The magnetization curve of the spin-½ Ising–Heisenberg J₁–J₂ chain

Each site n ∈ ℤ has a spin Sₙ of length ½ (ħ = 1), and

H = H₀ − h Sᶻ_total, with H₀ = Σₙ [SᶻₙSᶻₙ₊₁ − 0.75 Sₙ·Sₙ₊₂].

Bound M, the ground state's Sᶻ per site, for h ≥ 0.

Bounds on energies, M and h are rounded outwards (lower ones down, upper ones up).

Let e(h) be the ground-state energy per site. At h = 1, the translates of

K = 0.5 Sᶻ₁Sᶻ₂ + 0.5 Sᶻ₂Sᶻ₃ − 0.75 S₁·S₃ − 0.25 Sᶻ₁ − 0.5 Sᶻ₂ − 0.25 Sᶻ₃

add up to H. The sectors of K begin at 0.5625 for total Sᶻ = −3/2 (1 state), −0.4375 for −½ (3), −0.4375 for ½ (3) and −0.4375 for 3/2 (1). So e(1) ≥ −0.4375.

Below, L ≤ e comes in the same way from clusters of up to eight spins, with the best added operator that cancels between translates. A matrix-product state with ⟨H₀⟩ ≤ ε and magnetization m (both rounded safely) gives e ≤ U = ε − hm, rounded up. Reversing all spins shows that M ≥ 0 for h > 0. A ground state at h is a trial state at h′, so (h′ − h)M ≤ U(h) − L(h′), and the best h′ on each side gives the last column. A cluster certificate proves M = 0.5 for h > 1.001.

h | ε | m | U | L | proved M
0 | −0.43749 | 0 | −0.43749 | −0.43751 | within ±0.00001
0.1 | −0.43749 | 0 | −0.43749 | −0.43751 | 0 to 0.00002
0.2 | −0.43749 | 0 | −0.43749 | −0.43751 | 0 to 0.00002
0.3 | −0.43749 | 0 | −0.43749 | −0.43751 | 0 to 0.00002
0.4 | −0.43749 | 0 | −0.43749 | −0.43751 | 0 to 0.00002
0.5 | −0.43749 | 0 | −0.43749 | −0.43751 | 0 to 0.00002
0.6 | −0.43749 | 0 | −0.43749 | −0.43751 | 0 to 0.00003
0.7 | −0.43749 | 0 | −0.43749 | −0.43751 | 0 to 0.00004
0.8 | −0.43749 | 0 | −0.43749 | −0.43751 | 0 to 0.00005
0.9 | −0.43749 | 0 | −0.43749 | −0.43751 | 0 to 0.00010
1 | −0.43749 | 0 | −0.43749 | −0.4375 | 0 to 0.5
1.1 | 0.0625 | 0.5 | −0.4875 | −0.4875 | 0.5

The trial energy −0.43749 exceeds L(1) by at most 0.00001, so M ≤ 0.00001/(1 − h) below 1. For 0 < h ≤ 0.75, this keeps M within 0 to 0.00004. The trial state at h = 0 has, averaged over n, ⟨SᶻₙSᶻₙ₊₁⟩ = −0.250 and ⟨Sₙ·Sₙ₊₂⟩ = 0.250.

At h = 0.5, the rows 0 and 1 give (−0.43751 + 0.43749)/0.5 ≤ M ≤ (−0.43749 + 0.4375)/0.5.

The rounded table can't prove an exactly flat plateau, but it limits how wide one can be. A state of magnetization M has ⟨H₀⟩ ≥ L + hM for every row of the first table. To be a ground state it must lie at or below every trial energy, which is possible only between the fields listed here for chosen values of M, and in any case not beyond the saturation bound 1.001.

M | ⟨H₀⟩ ≥ | lowest h | highest h
0 | −0.4375 | 0 | (0.0625 + 0.4375)/0.5 ≤ 1.00
1/6 | −0.27084 | (−0.27084 + 0.43749)/(1/6) ≥ 0.99 | (0.0625 + 0.27084)/(0.5 − 1/6) ≤ 1.01
1/4 | −0.1875 | (−0.1875 + 0.43749)/0.25 ≥ 0.99 | (0.0625 + 0.1875)/(0.5 − 0.25) ≤ 1.00